Weighted clusters for the SU(3) Heisenberg model on the square-octagon lattice, J = (1, 1)

SU(3) spins, each with three colours, sit on the infinite square-octagon lattice (4.8²). Its 2D cell has four sites (A1 to A4), and A4(0,−1) is A4 shifted by (0,−1) cells. Each cell's six bonds form two symmetry classes:
class 1, J₁ = 1: A1–A2, A1–A3, A2–A4, A3–A4 (making squares)
class 2, J₂ = 1: A1–A4(0,−1), A2–A3(1,0) (making dimers)
H = Σ J Pᵢⱼ counts each bond once. Pᵢⱼ swaps two sites' colours. Bound the ground-state energy per site, e.

Bounds are rounded outwards (lower ones down, upper ones up), and a tiny safety margin can shift even round values. Unless stated otherwise, gaps and percentages come from the printed numbers.

Let p₁, p₂ be the means of ⟨P⟩ over each class. Then e = p₁ + 0.5 p₂. The contents of Young diagrams with at most three rows show 2p₁ + p₂ ≥ −2 on a three-arm star (A1, A2, A3, A4(0,−1)). Multiplying by 0.5 gives e ≥ −1.0000.

Any state bounds e from above. These repeat a unit along the given cell vectors, perhaps with commuting or disjoint gates on top, so that interval arithmetic can evaluate them on the infinite lattice.
optimized unit | repeated by | e ≤
eight unentangled spins | (1,0) (0,2) | 10⁻⁶
two 8-site clusters | (2,0) (0,2) | −0.4947
two 8-site clusters joined by four 3-site and two 2-site gates | (2,0) (0,2) | −0.6160

For Anderson's cluster bound, spread one cell's total couplings, 4 for p₁ and 2 for p₂, over the matching terms in a cluster, to make an operator W. Averaged over its symmetry copies, ⟨W⟩ = 4e in the ground state, so e ≥ λ/4 for its lowest eigenvalue λ. The weights can be tuned, and other terms added with weights that cancel over equivalent places, since neither changes that average. These are five of 32 clusters tried with tuned weights, each the best trade-off of bound and simplicity in its size range, except IV, picked as a weaker contrast:
I, A1 with its three neighbours: A1, A4(0,−1), A2, A3
II, A1 with its three neighbours and three further sites: A1, A4(0,−1), A2, A3, A4, A2(0,−1), A3(0,−1)
III, a class-1 square with its four neighbours: A1, A2, A4, A3, A1(0,1), A2(−1,0), A3(1,0), A4(0,−1)
IV, an octagon: A1, A2, A3(1,0), A1(1,0), A4(1,−1), A3(1,−1), A2(0,−1), A4(0,−1)
V, A1 with its three neighbours and seven further sites: A1, A4(0,−1), A2, A3, A4, A2(0,−1), A3(0,−1), A1(0,−1), A1(0,1), A2(−1,0), A3(1,0)

The table has certified lower bounds on e, with the number of free weights in brackets. The gap is from a row's best bound to the best trial state's energy, relative to 1.1160, that state's depth below the infinite-temperature energy 0.5.
cluster | sites | bonds by class | equal weights | tuned weights | added pair terms | added three-site terms | gap | seconds
I | 4 | 2+1 | −1.0001 | none free | none free | none free | 34% | <0.1
II | 7 | 6+1 | −0.9222 | −0.8450 (2) | −0.8392 (5) | −0.8299 (13) | 19% | 0.5
III | 8 | 4+4 | −0.8160 | none free | none free | none free | 18% | 0.1
IV | 8 | 4+4 | −1.0742 | none free | none free | none free | 41% | 0.1
V | 11 | 8+4 | −0.8226 | −0.7901 (5) | −0.7797 (18) | not run | 15% | 10
On V, tuned weights close 16% of the gap from −0.8226 and added pair terms 5.0%. The 7 sites of II beat the 8 of IV by 0.2443.

Number the sites of V from 1 to 11. Each row's terms share its weight evenly.
for | terms | equal weight | mean in a ground state of that W | tuned weight
p₁ | 1–3, 1–4 | 1 | −0.413 | 1.712
p₁ | 2–6, 2–7 | 1 | −0.234 | 0.894
p₁ | 3–5, 4–5 | 1 | −0.368 | 1.152
p₁ | 6–8, 7–8 | 1 | −0.717 | 0.242
p₂ | 1–2 | 0.5 | −0.592 | 0.959
p₂ | 3–11, 4–10 | 1 | −0.850 | 0.729
p₂ | 5–9 | 0.5 | −0.826 | 0.312
Equal weights let p₁ be −0.717 on 6–8 but −0.234 on the equivalent 2–6. Tuning gives these two terms the weights 0.12 and 0.45, and both means become −0.424 in a mixture of the tuned W's lowest states. For the Young diagrams [5,3,3], [4,4,3], [5,4,2], [6,3,2], [5,5,1], W's lowest levels are −3.1604, −3.1602, −3.1474, −2.8995, −2.7814, and no other sector goes below the least of them. With these rounded weights, interval Cholesky factorization proves W ≥ −3.1605, so e ≥ −0.7902. The table's −0.7901 comes from a separate certificate, with the weights tuned to seven decimals.

That optimum still tells apart operators that the lattice makes equivalent. Added terms equalize the sets (a), (b) and (c) in turn, each the best of up to four tried, using eight of the 13 further free weights.
set | added terms | mean just before its turn | weight
(a) | P on 1–6, 1–7 | 0.120 | 0.151
(a) | P on 1–10, 1–11 | 0.135 | 0.173
(a) | P on 2–3, 2–4 | 0.094 | 0.005
(a) | P on 3–9, 4–9 | 0.015 | −0.158
(a) | P on 5–10, 5–11 | −0.016 | −0.171
(b) | P on 1–5 | 0.599 | 0.028
(b) | P on 2–8 | 0.184 | −0.018
(b) | P on 3–4 | 0.593 | −0.037
(b) | P on 6–7 | 0.813 | 0.027
(c) | P on 2–9 | 0.411 | −0.032
(c) | P on 10–11 | 0.591 | 0.032
The seven earlier weights are now 1.896, 0.68, 1.225, 0.199, 1.024, 0.699, 0.277. With this rounding, W ≥ −3.1253, so e ≥ −0.7814, a gain of 0.0088. With unrounded weights, the three steps bring 65%, 25% and 10% of the gain. The table's −0.7797 comes from a separate certificate, with all 18 free weights tuned to seven decimals.

The best lower bound is the table's entry for V with added pair terms, whose certificate isn't printed. So −0.7797 ≤ e ≤ −0.6160, which is 0.6160 to 0.7797 below the unentangled state's 0. Diagonalizing 8 sites with periods (1,1) (1,−1) gives an uncertified −0.6124, which the upper bound rules out for the infinite lattice.
uncertified mean | optimum of cluster V | best trial state | difference × coefficient in e
p₁ | −0.4150 | −0.3308 | 0.0842
p₂ | −0.7293 | −0.5706 | 0.0794
The last column adds up to 0.1636, which differs from cluster V's gap of 0.1637 owing to rounding.

Reusing cluster III, without added terms, at other values of J₂ gives these bounds, beside its uncertified means:
J₂ | e ≥ | p₁ | p₂
0.25 | −0.5697 | −0.50 | −0.59
0.5 | −0.6462 | −0.49 | −0.64
0.75 | −0.7285 | −0.47 | −0.68
1.25 | −0.9079 | −0.44 | −0.75
1.5 | −1.0036 | −0.42 | −0.78
2 | −1.2044 | −0.38 | −0.83
Used as a trial state at another J₂, the original ground state has energy e + (0.5 p₂)(J₂ − 1), which can't be below that row's bound. Since e ≤ −0.6160, J₂ = 0.25 gives p₂ ≤ (−0.5697 + 0.6160)/(−0.375) ≤ −0.123.